An electron and a repulsive charge in a spherical cavity: Temple and Lehmann bounds

In effective atomic units, H = −½∇² + 1/r acts in the 3D continuum region r < 10, with ψ = 0 at r = 10. Enclose E, the second level with ℓ = 1. Levels are counted within that sector.

Bounds, including intermediate ones, are rounded outwards (lower ones down, upper ones up). Gaps and percentages come from the printed numbers.

If E < ρ ≤ E₃, the third level, then (H − E)(H − ρ) ≥ 0. That gives Temple's E ≥ ⟨H⟩ − variance/(ρ − ⟨H⟩) whenever ⟨H⟩ < ρ. Since 1/r ≥ 0.1, and the third level without it is at least 0.5944, E₃ ≥ 0.6944. Rounding down, take ρ = 0.69.

Put r = 10x and write the radial function as r f(x). On 0 < x < 1,
  Hf = [−x f″ − 4f′ + 20f]/(200x).
The measure is x⁴ dx, and f needs f(1) = 0. The first four basis functions are
  f₁ = 1 − x,  Hf₁ = (3/25)/x − 1/10
  f₂ = x − x²,  Hf₂ = −(1/50)/x + 3/20 − (1/10)x
  f₃ = x² − x³,  Hf₃ = −1/20 + (19/100)x − (1/10)x²
  f₄ = x³ − x⁴,  Hf₄ = −(9/100)x + (6/25)x² − (1/10)x³
i, j | ⟨fᵢ, fⱼ⟩ | ⟨fᵢ, Hfⱼ⟩ | ⟨Hfᵢ, Hfⱼ⟩
1, 1 | 1/105 | 1/375 | 1/1250
1, 2 | 1/168 | 17/10500 | 7/15000
2, 2 | 1/252 | 47/42000 | 19/52500
1, 3 | 1/252 | 3/2800 | 169/525000
2, 3 | 1/360 | 41/50400 | 629/2100000
3, 3 | 1/495 | 1/1575 | 353/1260000
1, 4 | 1/360 | 19/25200 | 173/700000
2, 4 | 1/495 | 31/50400 | 3281/12600000
3, 4 | 1/660 | 67/132000 | 167/630000
4, 4 | 1/858 | 7/16500 | 41/154000

The 2×2 secular equation 625ε² − 520ε + 96 = 0 has roots 0.27652 and 0.55549 (rounded up), so E ≤ 0.55549. Lehmann's vector, which maximizes the Temple bound, is near
  f = f₁ − f₂ = 1 − 2x + x²,
  Hf = (7/50)/x − 1/4 + (1/10)x,
with ⟨H⟩ = 69/200 ≈ 0.3450 and variance 0.02498. Subtracting 0.02498/0.345 ≈ 0.0724 gives E ≥ 0.2726.
The 3×3 secular equation 20000ε³ − 36000ε² + 19110ε − 2937 = 0 has roots 0.27201, 0.55468 and 0.97332 (rounded up), so E ≤ 0.55468. Lehmann's vector is near
  f = 4f₁ + f₂ − 4f₃ = 4 − 3x − 5x² + 4x³,
  Hf = (23/50)/x − 1/20 − (43/50)x + (2/5)x²,
with ⟨H⟩ = 36179/120700 ≈ 0.2997 and variance 0.009834. Subtracting 0.009834/0.3903 ≈ 0.0252 gives E ≥ 0.2745.
The 4×4 secular equation ε⁴ − 3.360000ε³ + 3.726171ε² − 1.591518ε + 0.2192885 ≈ 0 has roots 0.27170, 0.52059, 0.97093 and 1.5968 (rounded up), so E ≤ 0.52059. Lehmann's vector is near
  f = 14f₂ − 34f₃ + 19f₄ = 14x − 48x² + 53x³ − 19x⁴,
  Hf = −(7/25)/x + 19/5 − (957/100)x + (199/25)x² − (19/10)x³,
with ⟨H⟩ = 15509/29750 ≈ 0.5213 and variance 0.002157. Subtracting 0.002157/0.1687 ≈ 0.0128 gives E ≥ 0.5085.

More polynomials close the gap, which is given relative to Δ = E₃ − E ≈ 0.331:
functions | Ritz upper | Temple with Ritz's vector | Lehmann lower | gap/Δ | seconds
2 | 0.56 | 0.11 | 0.27 | 0.88 | 0.002
3 | 0.56 | 0.05 | 0.27 | 0.88 | 0.003
4 | 0.521 | 0.500 | 0.509 | 0.036 | 0.003
5 | 0.5201 | 0.4943 | 0.5105 | 0.029 | 0.004
7 | 0.51921 | 0.51876 | 0.51905 | 4.8e-4 | 0.008
9 | 0.51919436 | 0.51919196 | 0.51919359 | 2.3e-6 | 0.01
12 | 0.519194334779 | 0.519194334529 | 0.519194334690 | 2.7e-10 | 0.02

The lower bound that each floor gives, with four functions (the last is min Hψ/ψ for a polynomial with two nodes):
floor | ρ | Lehmann
potential's minimum | 0.6944 | 0.5098
local energy | 0.85 | 0.5157
At ρ = 0.69, raising the lower bound from 0.509 to 0.519194334690 closes 85% of the 4-function gap.

Local-energy bounds on the lowest level at four values of ℓ:
ℓ | lower | upper
0 | 0.24234 | 0.24235
1 | 0.27167 | 0.27168
2 | 0.32331 | 0.32332
3 | 0.39255 | 0.39256
So E lies above the lowest levels of ℓ = 0, 1, 2 and 3.